Certified bond orders and charges of benzimidazole in the extended Hubbard model

The molecule is C₇H₆N₂, with the SMILES c1ccc2[nH]cnc2c1. Its nine heavy atoms, numbered in that order, have one π orbital each, and the 10 bonds are 1–2–…–9, 1–9 and 4–8. The Hamiltonian is H = −t Σ hᵢⱼ + Σ εᵢnᵢ + U Σ nᵢ↑nᵢ↓ + V Σ (nᵢ − zᵢ)(nⱼ − zⱼ), where hᵢⱼ = Σσ (c†ᵢσ cⱼσ + h.c.) hops along a bond. Here t = 1, U = 6 and V = 1.5 on the bonds, so energies are in units of t. The site energy εᵢ is −4.5 on nitrogen 5, −0.5 on nitrogen 7, and 0 elsewhere. The core charge zᵢ is 2 on atom 5, and 1 elsewhere.

Consider the lowest state of this finite lattice model with 10 π electrons and total spin S = Sᶻ = 0, or the equal mixture if there are several. We bound its expectation values of 12 local operators X, such as h₆₇, n₅, n₉↑n₉↓ and S₆·S₇. A bond's order is ⟨hᵢⱼ⟩/2.

Bounds are rounded outwards (lower ones down, upper ones up, after a tiny safety margin that can shift even round values). Ratios and percentages come from the printed numbers.

The Hückel levels are −4.939, −2.104, −1.535, −0.940, −0.726, 0.738, 1.068, 1.324 and 2.115, so 10 free electrons close a shell below a gap of 1.464. Atom by atom, the frontier orbitals are (0.12, 0.45, 0.21, −0.30, −0.05, 0.47, 0.39, −0.38, −0.37) at −0.726 and (0.04, 0.35, −0.30, −0.13, 0.15, −0.66, 0.33, 0.24, −0.38) at 0.738. A Lanczos vector of spin 0 over 15,876 determinants shows that the lowest singlet has ⟨H⟩ ≤ −8.5087, against −7.4611 for the best determinant found, a correlation energy of 1.0476. So that singlet's ⟨X⟩ lies between the least and greatest values over all moments that obey its ceiling on ⟨H⟩, make ⟨A†B⟩ a positive semidefinite matrix, and have ⟨A†Z⟩ = 0 for Z = Σnᵢ − 10 and the total Sᶻ and S⁺. They are also invariant under spin rotations. A and B run over 1, cᵢσ, nᵢ, nᵢ↑nᵢ↓, cᵢ↑cᵢ↓ and the spins Sᵢ and the families below, together with adjoints, spin-rotated images and i ↔ j.

level | added | moments | ⟨H⟩ ≥ | room under the ceiling | room/correlation energy | seconds for all X
1 | nᵢ↓cᵢ↑ on the 9 atoms | 378 | −10.9505 | 2.4418 | 233% | 2.9
2 | c†ᵢσ cⱼσ′ and cᵢσ cⱼσ′ on the 10 bonds | 889 | −9.4652 | 0.9565 | 91% | 18
3 | Sᶻᵢcⱼ↑ + S⁻ᵢcⱼ↓ on the 10 bonds; nᵢcⱼ↑ on the 10 bonds | 1974 | −8.9518 | 0.4431 | 42% | 100
4 | stationarity conditions, ⟨[H, A†B]⟩ = 0, true of any eigenstate, for A and B of the form cᵢ↑ or nᵢ↓cᵢ↑ | 2062 | −8.9397 | 0.4310 | 41% | 140

Each end of each interval on ⟨X⟩ has its own verified certificate.

X | free electrons | level 1 | level 2 | level 3 | level 4 | trial state
h₁₂ | 1.291 | [−1.12, 2.01] | [−0.25, 1.87] | [0.123, 1.659] | [0.185, 1.411] | 0.903
h₁₉ | 1.384 | [−1.12, 2.01] | [−0.20, 1.89] | [0.202, 1.715] | [0.275, 1.444] | 1.050
h₂₃ | 1.356 | [−1.12, 2.01] | [−0.21, 1.89] | [0.194, 1.704] | [0.262, 1.442] | 1.045
h₄₅ | 0.458 | [−1.06, 1.88] | [−0.37, 1.47] | [0.003, 1.219] | [0.215, 1.045] | 0.634
h₆₇ | 1.673 | [−1.13, 2.01] | [−0.12, 1.91] | [0.338, 1.780] | [0.444, 1.449] | 1.241
h₆₇ − h₄₅ | 1.215 | [−2.20, 2.68] | [−1.03, 1.82] | [−0.508, 1.449] | [−0.306, 1.092] | 0.607
n₅ | 1.907 | [0.81, 2.01] | [1.14, 2.01] | [1.366, 1.982] | [1.487, 1.907] | 1.799
n₈ | 1.004 | [0.22, 1.79] | [0.51, 1.50] | [0.691, 1.316] | [0.833, 1.175] | 1.002
n₅↑n₅↓ | 0.909 | [−0.01, 1.01] | [0.18, 1.01] | [0.389, 0.983] | [0.494, 0.910] | 0.804
n₉↑n₉↓ | 0.260 | [−0.01, 0.86] | [−0.01, 0.53] | [0.000, 0.347] | [0.028, 0.263] | 0.097
S₄·S₅ | −0.020 | [−0.70, 0.70] | [−0.46, 0.14] | [−0.285, 0.067] | [−0.238, 0.053] | −0.043
S₆·S₇ | −0.263 | [−0.76, 0.76] | [−0.73, 0.25] | [−0.687, 0.046] | [−0.613, 0.025] | −0.487

No level proves that bond 6–7 has a higher order than 4–5, that the interaction lowers ⟨n₉↑n₉↓⟩ or that the interaction lowers ⟨S₆·S₇⟩, as in the trial state. Subtracting level 4's intervals of h₆₇ and h₄₅ would give [−0.601, 1.234], 1.31 times as wide as bounding the difference itself. Stationarity narrows the intervals by 13% for S₆·S₇ up to 45% for n₈.

A worse trial state raises the ceiling. At level 3 the interval for h₄₅ then grows like this:

ceiling raised by | room | interval | width/√room
0 | 0.4431 | [0.003, 1.219] | 1.8
0.4 | 0.8431 | [−0.307, 1.397] | 1.9
1 | 1.4431 | [−0.644, 1.587] | 1.9
7 | 7.4431 | [−1.941, 2.001] | 1.4

From the first row to the third, the width goes as the room to the power 0.51, near the ½ expected if the least energy at fixed ⟨X⟩ is quadratic in ⟨X⟩.